Classical Heisenberg spins on the sawtooth chain, with J₁, J₂ and J₂′

The infinite sawtooth chain has sites (0,0) of type A and (1,1) of type B, repeated with period (2,0), with metric R² = x² + y². Each site has a classical unit vector S in three dimensions, and H = Σ J Sᵢ·Sⱼ, counting each pair once, with couplings labelled by symmetry class.

class | R² | example | pairs per site
1 | 2 | (0,0) to (1,1), A–B | 1
2 | 4 | (0,0) to (2,0), A–A | 1/2
2′ | 4 | (−1,1) to (1,1), B–B | 1/2

Bound the ground-state energy per site, E₀, for (J₁, J₂, J₂′) = (−3, 2, −2), (8, 5, 2), (−5, 4, 1) and (12, 6, −11).

Decimal bounds are rounded outwards (lower ones down, upper ones up). Gaps come from the printed bounds.

The Luttinger–Tisza method relaxes |S| = 1 on every site to ⟨|S|²⟩ = 1 on average. The energy is then a quadratic form in Fourier modes, so E₀ ≥ min λ(k), where λ is the lowest eigenvalue of Λ = ½ Σ J e^(ik·r), summed over the separations r from one sublattice to another. Here k·r = ux, and the sublattices are those of (0,0) and (1,1). The nonzero upper entries are
Λ₁₁ = J₂ cos 2u
Λ₁₂ = J₁ cos u
Λ₂₂ = J₂′ cos 2u

Symmetric points of the zone, with some exact eigenvalues, are:
k₁ = 0°
k₂ = 90°: −J₂′, −J₂

For (−3, 2, −2), in terms of each class's mean C = ⟨Sᵢ·Sⱼ⟩, the energy per site is E = −3C₁ + C₂ − C₂′ ≥ −5. A squared sum of the spins a, b, c, … of a cluster is never negative, and averaging it over the cluster's symmetry images constrains these means. Brackets give the classes of its pairs. Elaborate squares can do better than simple ones, but are listed only where they match the best bound from λ.
On the right triangle a (0,0), b (2,0), c (1,1) [ac, bc in class 1; ab in 2], L₁ = ⟨|2a + 2b − 3c|²⟩ = 17 − 24C₁ + 8C₂ ≥ 0. So E + 25/8 = (1/8)L₁ + (1 − C₂′) ≥ 0.
In floating point, λ = −3.6056, −2 at the symmetric points. The least found is −3.6056, at k₁. That is weaker than the bound so far. The eigenvector at 0° would need |S|² = (0.45, 1.55) on the sublattices.
Lyons and Kaplan fix ⟨|S|²⟩ on each type of site, so a shift of Λ’s diagonal that sums to zero costs unit spins nothing. Adding −9/8 on A and 9/8 on B lifts the least λ to −25/8, at k₁ and k₂.
Collinear spins at azimuth k·r + φ on the site at r (one φ for each sublattice), with k = 0°, φ = (0°, 0°), all at polar angle 90° (as whenever none is given), have C = (1, 1, 1) and E = −3. Coplanar spins with k = 90°, φ = (0°, 180°) and polar angles (138.6°, 180°) have C = (0.75011107, 0.12533323, 1) and E ≤ −3.1249. So −25/8 ≤ E₀ ≤ −3.1249. Relative to the size of the upper bound, the gaps were 60% (bonds) and 0.0032% (squares, at the level of rounding).

For (8, 5, 2), E = 8C₁ + (5/2)C₂ + C₂′ ≥ −23/2.
On the sites of L₁, ⟨|a + b + 2c|²⟩ = 6 + 8C₁ + 2C₂, so L₂ = 3 + 4C₁ + C₂ ≥ 0.
On the sites of L₁, L₃ = ⟨|a + b + c|²⟩ = 3 + 4C₁ + 2C₂ ≥ 0.
On the right triangle a (0,0), b (−1,1), c (1,1) [ab, ac in 1; bc in 2′], L₄ = ⟨|a + b + c|²⟩ = 3 + 4C₁ + 2C₂′ ≥ 0. So E + 6 = (1/2)L₂ + L₃ + (1/2)L₄ ≥ 0.
Here λ = −4.6394, −5 at the symmetric points. The least found is −5.8243, at k = 58°. A grid of N steps along each reciprocal period misses at most B(2π/N)²/8, where B sums bounds on Λ's second derivatives in those phases. With B = 7, the grids N = 8, 64, 8192 (refined only where needed, in interval arithmetic) have the least λ = −5.7149, −5.82305, −5.8243, and so prove E₀ ≥ −6.26, −5.8315, −5.8244. The eigenvector there would need |S|² = (1.15, 0.85) on the sublattices.
Adding 13/25 on A and −13/25 on B lifts the least λ to −5.7857, at k = 55.2°. With B = 7, the grid N = 8192 has the least λ = −5.7857, and so proves E₀ ≥ −5.7858.
Coplanar spins with k = 55.2°, φ = (0°, 180°) have C = (−0.5707, −0.3486, −0.3486) and E ≤ −5.7857. So −5.7858 ≤ E₀ ≤ −5.7857. The gaps were 99% (bonds), 3.7% (squares), 0.67% (Luttinger–Tisza) and 0.0017% (Lyons–Kaplan, all from the grid and rounding).

For (−5, 4, 1), E = −5C₁ + 2C₂ + (1/2)C₂′ ≥ −15/2.
On the sites of L₄, L₅ = ⟨|b + c − a|²⟩ = 3 − 4C₁ + 2C₂′ ≥ 0.
On the sites of L₁, L₆ = ⟨|a + b − c|²⟩ = 3 − 4C₁ + 2C₂ ≥ 0. So E + 15/4 = (1/4)L₅ + L₆ ≥ 0.
Here λ = −2.7202, −4 at the symmetric points. The least found is −4.0047, at k = 80.1°. That is weaker than the bound so far. The eigenvector there would need |S|² = (1.85, 0.15) on the sublattices.
Adding 3/4 on A and −3/4 on B lifts the least λ to −15/4, at k = 60°.
Coplanar spins with k = 60°, φ = (0°, 0°) have C = (1/2, −1/2, −1/2) and E = −15/4. So E₀ = −15/4. The gaps were 100% (bonds) and 0 (squares).

For (12, 6, −11), E = 12C₁ + 3C₂ − (11/2)C₂′ ≥ −41/2. Better, E + 29/2 = 3L₂ + (11/2)(1 − C₂′) ≥ 0.
Here λ = −17.2054, −6 at the symmetric points. The least found is −17.2054, at k₁. That is weaker than the bound so far. The eigenvector at 0° would need |S|² = (0.42, 1.58) on the sublattices.
Adding −17/2 on A and 17/2 on B lifts the least λ to −29/2, at k₁ and k₂.
Collinear spins with k = 0°, φ = (0°, 180°) have C = (−1, 1, 1) and E = −29/2. So E₀ = −29/2. The gaps were 41% (bonds) and 0 (squares).